Barta and Temple with polynomials for a Coulomb-plus-linear potential in a ball

(a) A particle in the unit ball, with ψ = 0 on the boundary, has H = −∇² + V with V = −4/r − 20r (ħ²/2m = 1). E₀ is its lowest energy with angular momentum ℓ = 2. Enclose E₀.
(b) As in (a), with V = −6/r − 20r.

Bounds are rounded outwards (lower ones down, upper ones up), the second level without V is rounded down, and energy variances are rounded up. Gaps and percentages come from the rounded numbers as printed.

(a) Writing ψ = r²Yf(r), with Y a spherical harmonic, makes f a radial function in 7 dimensions, with ∇²f = f″ + 6f′/r and weight r⁶.

If f > 0 inside, Barta's inequality gives E₀ ≥ inf U, where U = Hf/f.

For f = (1 − r)(1 − 2r/3) = 1 − 5r/3 + 2r²/3, Hf = 6/r − 8/3 − 68r/3 + 100r²/3 − 40r³/3, and
  r(1 − r)(3 − 2r)(U − 56/5) = 18 − 208r/5 − 12r² + 388r³/5 − 40r⁴ = (r − 7/10)²[(1 − r)(92/5 + 40r) + 5751/800] + (9801/800)(r − 661/990)² ≥ 0
so E₀ ≥ 56/5 = 11.2.

For f = (1 − r)(1 − r/3 − r²/3) = 1 − 4r/3 + r³/3, Hf = 4/r + 16/3 − 28r + 76r²/3 − 20r⁴/3, and
  r(3 − r − r²)(U − 37/3) = 12 − 9r − 131r²/3 + 97r³/3 + 20r⁴ = (r − 2/3)²(1031/40 + 59r + 20r²) + (121/360)(r − 14/11)² ≥ 0
so E₀ ≥ 37/3 > 12.333.

Without V the second level of this sector is j² > 82, with j the second zero of the Bessel function of order 5/2. As for hydrogen, −(1/12)∇² − 4/r ≥ −(2/3)²/(1/12) = −16/3, which leaves 11/12 of the kinetic energy. As
  V + 4/r + 20 = 20 − 20r = 20(1 − r) ≥ 0
H's second level is E₁ ≥ 451/6 − 16/3 − 20 > 49 = ρ. If E₁ ≥ ρ, then (H − E₀)(H − ρ) ≥ 0, so a state of mean energy η < ρ and variance σ² gives Temple's bounds η − σ²/(ρ − η) ≤ E₀ ≤ η.

For f = 1 − 4r/3 + r³/3, (H − 14)f = 4/r − 26/3 − 28r/3 + 76r²/3 − 14r³/3 − 20r⁴/3. Averaging over the normalized measure, ⟨rⁿ⟩ = 7/(n + 7). Then
  ‖f‖² = ⟨1 − 8r/3 + 16r²/9 + 2r³/3 − 8r⁴/9 + r⁶/9⟩ = 1 − 7/3 + 112/81 + 7/15 − 56/99 + 7/117 = 592/57915
  (f, (H − 14)f) = ⟨4/r − 14 + 20r/9 + 352r²/9 − 124r³/3 − 32r⁴/9 + 52r⁵/3 − 14r⁶/9 − 20r⁷/9⟩ = 14/3 − 14 + 35/18 + 2464/81 − 434/15 − 224/99 + 91/9 − 98/117 − 10/9 = −313/115830
  ‖(H − 14)f‖² = ⟨16/r² − 208/(3r) + 4/9 + 3280r/9 − 1168r²/3 − 1336r³/3 + 7600r⁴/9 − 112r⁵ − 316r⁶ + 560r⁷/9 + 400r⁸/9⟩ = 112/5 − 728/9 + 4/9 + 2870/9 − 8176/27 − 4676/15 + 53200/99 − 196/3 − 2212/13 + 280/9 + 560/27 = 134/3861
so η = 14 + (−313/115830)/(592/57915) = 16263/1184 and σ² = (134/3861)/(592/57915) − (313/1184)² < 3.33. Thus E₀ ≥ 16263/1184 − 3.33/(49 − 16263/1184) > 13.641.

So 13.641 ≤ E₀ ≤ 13.736, a gap of 0.29% of the kinetic energy (33.2). Numerically (uncertified) E₀ ≈ 13.7049. On the same scale the lower bounds 11.200, 12.333 and 13.641 miss it by 7.5%, 4.1% and 0.19%, and the upper by 0.094%.

(b) For f = (1 − r)(1 − 3r/4) = 1 − 7r/4 + 3r²/4, Hf = 9/(2r) − 49r/2 + 35r² − 15r³, and
  r(4 − 3r)(U − 71/8) = 18 − 35r/2 − 427r²/8 + 60r³ = 60r(r − 7/10)² + (245/8)(r − 134/175)² + 11/250 ≥ 0
so E₀ ≥ 71/8 = 8.875.

For f = (1 − r)(1 − r/3 − r²/3) = 1 − 4r/3 + r³/3, Hf = 2/r + 8 − 28r + 74r²/3 − 20r⁴/3, and
  r(3 − r − r²)(U − 37/4) = 6 + 9r/4 − 179r²/4 + 117r³/4 + 20r⁴ = (r − 5/8)²(61/4 + 217r/4 + 20r²) + 11/256 + 31r/256 ≥ 0
so E₀ ≥ 37/4 = 9.25.

As for hydrogen, −(1/8)∇² − 6/r ≥ −1²/(1/8) = −8, which leaves 7/8 of the kinetic energy. As
  V + 6/r + 20 = 20 − 20r = 20(1 − r) ≥ 0
H's second level is E₁ ≥ 287/4 − 8 − 20 > 43 = ρ.

For f = 1 − 4r/3 + r³/3, (H − 10)f = 2/r − 2 − 44r/3 + 74r²/3 − 10r³/3 − 20r⁴/3. Averaging over the normalized measure, ⟨rⁿ⟩ = 7/(n + 7). Then
  ‖f‖² = ⟨1 − 8r/3 + 16r²/9 + 2r³/3 − 8r⁴/9 + r⁶/9⟩ = 1 − 7/3 + 112/81 + 7/15 − 56/99 + 7/117 = 592/57915
  (f, (H − 10)f) = ⟨2/r − 14/3 − 12r + 404r²/9 − 332r³/9 − 64r⁴/9 + 154r⁵/9 − 10r⁶/9 − 20r⁷/9⟩ = 7/3 − 14/3 − 21/2 + 2828/81 − 1162/45 − 448/99 + 539/54 − 70/117 − 10/9 = 281/57915
  ‖(H − 10)f‖² = ⟨4/r² − 8/r − 164/3 + 472r/3 + 928r²/9 − 6632r³/9 + 6596r⁴/9 + 280r⁵/9 − 2860r⁶/9 + 400r⁷/9 + 400r⁸/9⟩ = 28/5 − 28/3 − 164/3 + 413/3 + 6496/81 − 23212/45 + 46172/99 + 490/27 − 1540/9 + 200/9 + 560/27 = 23/891
so η = 10 + (281/57915)/(592/57915) = 6201/592 and σ² = (23/891)/(592/57915) − (281/592)² < 2.31. Thus E₀ ≥ 6201/592 − 2.31/(43 − 6201/592) > 10.403.

So 10.403 ≤ E₀ ≤ 10.475, a gap of 0.22% of the kinetic energy (33.2). Numerically (uncertified) E₀ ≈ 10.4566. On the same scale the lower bounds 8.875, 9.250 and 10.403 miss it by 4.8%, 3.6% and 0.16%, and the upper by 0.055%.